The saturation field of a spin-½ Heisenberg strip with one site, two triangles and one square per cell

Each site n ∈ ℤ has a spin Sₙ of length ½ (ħ = 1), and

H = H₀ − h Sᶻ_total, with H₀ = Σₙ [Sₙ·Sₙ₊₁ + 0.75 Sₙ·Sₙ₊₃ + Sₙ·Sₙ₊₄].

Bracket h_sat, the least h at which the polarized state is a ground state.

Bounds are rounded outwards (lower ones down, upper ones up), but values after ≈ are rounded to the nearest.

The polarized state has ⟨H₀⟩ = 2 × 1/4 + 0.75 × 1/4 = 0.6875 per site. A magnon (one spin lowered by a step) of momentum k costs h + T(k), with T(k) = −2.75 + cos k + 0.75 cos 3k + cos 4k.

With u = cos k, h + T = h + 8u⁴ + 3u³ − 8u² − 1.25u − 1.75. This is h at k = 0 and h − 3.5 at k = π. Over all k, the largest root in h occurs at k ≈ 0.811π. Below it a magnon lowers the energy, so h_sat ≥ h₁ ≈ 4.142459.

For each spin let ν = ½ − Sᶻ and β = S⁺. Then, summing the quadratic form over sites, H = const + β†(h + T)β + V, with

V = Σₙ [νₙνₙ₊₁ + 0.75 νₙνₙ₊₃ + νₙνₙ₊₄].

Every part is nonnegative at h₁, so h_sat = h₁ exactly.

For comparison, H is the sum of the translates of

K = (1/4) (S₁·S₂ + S₂·S₃ + S₃·S₄ + S₄·S₅) + (3/8) (S₁·S₄ + S₂·S₅) + S₁·S₅ − h[(1/5) (Sᶻ₁ + Sᶻ₂ + Sᶻ₃ + Sᶻ₄ + Sᶻ₅)],

whose polarized state lies below all its states with 1, 2, 3 and 4 magnons beyond h ≈ 6.585, 4.227, 2.818 and 1.646 respectively (no larger number needs more than the highest of these), so h_sat ≤ 6.585. Adding to K the best terms that cancel between translates gives 4.14246.

With coupling g on Sₙ·Sₙ₊₁ + Sₙ·Sₙ₊₄, and 2, 3 and 4 magnons kept within spans of only 32, 16 and 10 sites, which can understate or hide their binding:

g | h₁ | reached at | from 2 to 4 magnons | best upper bound on S₁…S₇
−1 | 0.0689 | k ≈ 0.437π | 0.0760 (N = 2) | 0.3091
0.25 | 2.0237 | k ≈ 0.310π | not needed | 2.0237
0.5 | 2.5741 | k ≈ 0.298π | not needed | 2.5742
1.5 | 5.9521 | k ≈ 0.792π | not needed | 5.9521
2 | 7.7909 | k ≈ 0.783π | not needed | 7.7909
3 | 11.4928 | k ≈ 0.776π | not needed | 11.4928